Staging in an intercalation compound, with V₂, V₃, V₄, V₅, V₆, W and μ

Each gallery of an infinite layered host is empty or full, n = 0 or 1, and full galleries must be at least 2 apart. The energy is the sum over i of w = V₂nᵢ₋₂nᵢ + V₃nᵢ₋₃nᵢ + V₄nᵢ₋₄nᵢ + V₅nᵢ₋₅nᵢ + V₆nᵢ₋₆nᵢ + Wnᵢ₋₄nᵢ₋₂nᵢ − μnᵢ. Bound the least energy per gallery, E₀, over all sequences, for (V₂, V₃, V₄, V₅, V₆, W, μ) = (−3, 4, 3, 2, 2, 2, 5), (−2, −3, 3, −2, 2, 1, 1) and (2, 3, 2, −1, 2, 2, 3).

A sequence is a walk v → v′ on 21 states, the last six symbols, and w(x) is the cost of appending x, with × if that is forbidden. For any function u, u(v′) − u(v) telescopes, so E₀ ≥ min [w + u(v′) − u(v)] over all steps. Any cycle's mean cost is an upper bound, and the best u reaches the minimum mean cycle.

For (−3, 4, 3, 2, 2, 2, 5), no step is cheaper than appending 1 to 000010, so E₀ ≥ −3 − 5 = −8. Howard's policy iteration chooses one step p from each state, at first the cheapest. It keeps the best cycle, reroutes the states that miss it, and solves u(v) = w − (cycle mean) + u(v′) along p. The next round takes the steps of least w + u(v′). The table gives each round's p, after rerouting, and its u.

v | w(0) | w(1) | p₁ | u₁ | p₂ | u₂
000000 | 0 | −5 | 1 | −27/2 | 1 | −13/7
000001 | 0 | × | 0 | −9 | 0 | 11/7
000010 | 0 | −8 | 1 | −19/2 | 1 | 0
000100 | 0 | −1 | 1 | −15/2 | 0 | 23/7
000101 | 0 | × | 0 | −2 | 0 | 45/7
001000 | 0 | −2 | 1 | −17/2 | 0 | 12/7
001001 | 0 | × | 0 | −7 | 0 | 25/7
001010 | 0 | −3 | 1 | −5/2 | 0 | 34/7
010000 | 0 | −3 | 1 | −23/2 | 1 | 1/7
010001 | 0 | × | 0 | −7 | 0 | 25/7
010010 | 0 | −6 | 1 | −15/2 | 1 | 2
010100 | 0 | 1 | 0 | −21/2 | 0 | 23/7
010101 | 0 | × | 0 | 0 | 0 | 45/7
100000 | 0 | −3 | 1 | −23/2 | 0 | −2/7
100001 | 0 | × | 0 | −9 | 0 | 11/7
100010 | 0 | −6 | 1 | −15/2 | 1 | 2
100100 | 0 | 1 | 0 | −8 | 0 | 23/7
100101 | 0 | × | 0 | −2 | 0 | 45/7
101000 | 0 | 0 | 0 | −11 | 0 | 12/7
101001 | 0 | × | 0 | −7 | 0 | 25/7
101010 | 0 | −1 | 1 | −1/2 | 0 | 34/7

Gaps are relative to the full range of the energy per gallery, from the minimum to the maximum mean cycle, 40/21.
Round 1: repeating (01) gives E₀ ≤ −1/2. The worst step, 101010 → 010100, gives E₀ ≥ −21/2 + 1/2 = −10, a gap of 499%.
Round 2: repeating (1000010) gives E₀ ≤ −11/7. Take u = u₂. Then no excess Δ = w + u(v′) − u(v) + 11/7 is negative:

v | u | Δ(0) | Δ(1)
000000 | −13/7 | 11/7 | 0
000001 | 11/7 | 0 | ×
000010 | 0 | 34/7 | 0
000100 | 23/7 | 0 | 6/7
000101 | 45/7 | 0 | ×
001000 | 12/7 | 0 | 10/7
001001 | 25/7 | 0 | ×
001010 | 34/7 | 0 | 1/7
010000 | 1/7 | 8/7 | 0
010001 | 25/7 | 0 | ×
010010 | 2 | 20/7 | 0
010100 | 23/7 | 0 | 20/7
010101 | 45/7 | 0 | ×
100000 | −2/7 | 0 | 3/7
100001 | 11/7 | 0 | ×
100010 | 2 | 20/7 | 0
100100 | 23/7 | 0 | 20/7
100101 | 45/7 | 0 | ×
101000 | 12/7 | 0 | 24/7
101001 | 25/7 | 0 | ×
101010 | 34/7 | 0 | 15/7

Δ vanishes along 000101 → 001010 → 010100 → 101000 → 010000 → 100001 → 000010 → 000101, which repeats (0000101), with spacings 5 and 2, so E₀ = (V₂ + V₅ − 2μ)/7 = −11/7. No other cycle ties. A cheapest fault, …(0000101) 010000101 (0000101)…, pays 1/7 on 001010 → 010101. Now vary μ alone. As E₀ is concave, certificates at the crossings and limits (not shown) prove the whole table.

a ground state | E₀ | range
(0) | 0 | μ ≤ −3/2
(000000101) | (−3 − 2μ)/9 | −3/2 ≤ μ ≤ 3
(0000101) | (−1 − 2μ)/7 | 3 ≤ μ ≤ 16/3
(000010101) | (1 − 3μ)/9 | 16/3 ≤ μ ≤ 28/3
(0010101) | (7 − 3μ)/7 | 28/3 ≤ μ ≤ 14
(01) | (4 − μ)/2 | μ ≥ 14

For (−2, −3, 3, −2, 2, 1, 1), no step is cheaper than appending 1 to 010100, so E₀ ≥ −3 − 2 − 1 = −6.

v | w(0) | w(1) | p₁ | u₁ | p₂ | u₂
000000 | 0 | −1 | 1 | 24/5 | 1 | 24/5
000001 | 0 | × | 0 | 18/5 | 0 | 18/5
000010 | 0 | −3 | 1 | 7/5 | 1 | 7/5
000100 | 0 | −4 | 1 | −1/5 | 1 | −1/5
000101 | 0 | × | 0 | 11/5 | 0 | 11/5
001000 | 0 | 2 | 0 | 5 | 0 | 5
001001 | 0 | × | 0 | 8/5 | 0 | 8/5
001010 | 0 | 1 | 0 | 0 | 0 | 0
010000 | 0 | −3 | 1 | 14/5 | 1 | 14/5
010001 | 0 | × | 0 | 28/5 | 0 | 21/5
010010 | 0 | −5 | 1 | −3/5 | 1 | −3/5
010100 | 0 | −6 | 1 | −11/5 | 1 | −11/5
010101 | 0 | × | 0 | 11/5 | 0 | 11/5
100000 | 0 | 1 | 0 | 7 | 1 | 34/5
100001 | 0 | × | 0 | 18/5 | 0 | 18/5
100010 | 0 | −1 | 1 | 17/5 | 0 | 2
100100 | 0 | −2 | 1 | 9/5 | 1 | 9/5
100101 | 0 | × | 0 | 11/5 | 0 | 11/5
101000 | 0 | 4 | 0 | 5 | 0 | 5
101001 | 0 | × | 0 | 8/5 | 0 | 8/5
101010 | 0 | 3 | 0 | 0 | 0 | 0

Gaps are relative to the full range, 37/10.
Round 1: repeating (01010) gives E₀ ≤ −11/5. The worst step, 100010 → 000100, gives E₀ ≥ −1/5 − 17/5 = −18/5, a gap of 38%.
Round 2: repeating (01010) gives E₀ ≤ −11/5. Take u = u₂. Then no excess Δ = w + u(v′) − u(v) + 11/5 is negative:

v | u | Δ(0) | Δ(1)
000000 | 24/5 | 11/5 | 0
000001 | 18/5 | 0 | ×
000010 | 7/5 | 3/5 | 0
000100 | −1/5 | 37/5 | 0
000101 | 11/5 | 0 | ×
001000 | 5 | 0 | 17/5
001001 | 8/5 | 0 | ×
001010 | 0 | 0 | 27/5
010000 | 14/5 | 31/5 | 0
010001 | 21/5 | 0 | ×
010010 | −3/5 | 23/5 | 0
010100 | −11/5 | 47/5 | 0
010101 | 11/5 | 0 | ×
100000 | 34/5 | 1/5 | 0
100001 | 18/5 | 0 | ×
100010 | 2 | 0 | 7/5
100100 | 9/5 | 27/5 | 0
100101 | 11/5 | 0 | ×
101000 | 5 | 0 | 27/5
101001 | 8/5 | 0 | ×
101010 | 0 | 0 | 37/5

Δ vanishes along 100101 → 001010 → 010100 → 101001 → 010010 → 100101, which repeats (00101), with spacings 3 and 2, so E₀ = (V₂ + V₃ + 2V₅ − 2μ)/5 = −11/5. No other cycle ties. A cheapest fault, …(00101) 00100101 (00101)…, pays 23/5 on 010010 → 100100. Now vary μ alone.

a ground state | E₀ | range
(0) | 0 | μ ≤ −9/2
(00101) | (−9 − 2μ)/5 | −9/2 ≤ μ ≤ 28
(0010101) | (−7 − 3μ)/7 | 28 ≤ μ ≤ 42
(01) | (4 − μ)/2 | μ ≥ 42

For (2, 3, 2, −1, 2, 2, 3), no step is cheaper than appending 1 to 010000, so E₀ ≥ −1 − 3 = −4.

v | w(0) | w(1) | p₁ | u₁ | p₂ | u₂
000000 | 0 | −3 | 1 | −8/5 | 1 | −7/5
000001 | 0 | × | 0 | 4/5 | 0 | 4/5
000010 | 0 | −1 | 1 | 1/5 | 0 | 0
000100 | 0 | 0 | 0 | −7/5 | 0 | −4/5
000101 | 0 | × | 0 | 3/5 | 0 | 4/5
001000 | 0 | −1 | 0 | −2 | 0 | −8/5
001001 | 0 | × | 0 | −1/5 | 0 | 2/5
001010 | 0 | 3 | 0 | 0 | 0 | 0
010000 | 0 | −4 | 1 | −13/5 | 1 | −12/5
010001 | 0 | × | 0 | −1/5 | 0 | 4/5
010010 | 0 | −2 | 1 | −4/5 | 1 | −2/5
010100 | 0 | −1 | 1 | −3/5 | 0 | −4/5
010101 | 0 | × | 0 | 3/5 | 0 | 4/5
100000 | 0 | −1 | 1 | 2/5 | 0 | −3/5
100001 | 0 | × | 0 | 4/5 | 0 | 4/5
100010 | 0 | 1 | 0 | −4/5 | 0 | 0
100100 | 0 | 2 | 0 | −7/5 | 0 | −4/5
100101 | 0 | × | 0 | 3/5 | 0 | 4/5
101000 | 0 | 1 | 0 | −2 | 0 | −8/5
101001 | 0 | × | 0 | −1/5 | 0 | 2/5
101010 | 0 | 5 | 0 | 0 | 0 | 0

Gaps are relative to the full range, 33/10.
Round 1: repeating (01010) gives E₀ ≤ −3/5. The worst step, 100000 → 000000, gives E₀ ≥ −8/5 − 2/5 = −2, a gap of 42%.
Round 2: repeating (00010) gives E₀ ≤ −4/5. Take u = u₂. Then no excess Δ = w + u(v′) − u(v) + 4/5 is negative:

v | u | Δ(0) | Δ(1)
000000 | −7/5 | 4/5 | 0
000001 | 4/5 | 0 | ×
000010 | 0 | 0 | 3/5
000100 | −4/5 | 0 | 2
000101 | 4/5 | 0 | ×
001000 | −8/5 | 0 | 11/5
001001 | 2/5 | 0 | ×
001010 | 0 | 0 | 23/5
010000 | −12/5 | 13/5 | 0
010001 | 4/5 | 0 | ×
010010 | −2/5 | 2/5 | 0
010100 | −4/5 | 0 | 1
010101 | 4/5 | 0 | ×
100000 | −3/5 | 0 | 6/5
100001 | 4/5 | 0 | ×
100010 | 0 | 0 | 13/5
100100 | −4/5 | 0 | 4
100101 | 4/5 | 0 | ×
101000 | −8/5 | 0 | 21/5
101001 | 2/5 | 0 | ×
101010 | 0 | 0 | 33/5

Δ vanishes along 100001 → 000010 → 000100 → 001000 → 010000 → 100001, which repeats (00001), which is stage 5, so E₀ = (V₅ − μ)/5 = −4/5. No other cycle ties. A cheapest fault, …(00001) 0100001 (00001)…, pays 3/5 on 000010 → 000101. Now vary μ alone.

a ground state | E₀ | range
(0) | 0 | μ ≤ −1
(00001) | (−1 − μ)/5 | −1 ≤ μ ≤ 4
(00101) | (3 − 2μ)/5 | 4 ≤ μ ≤ 24
(0010101) | (9 − 3μ)/7 | 24 ≤ μ ≤ 38
(01) | (8 − μ)/2 | μ ≥ 38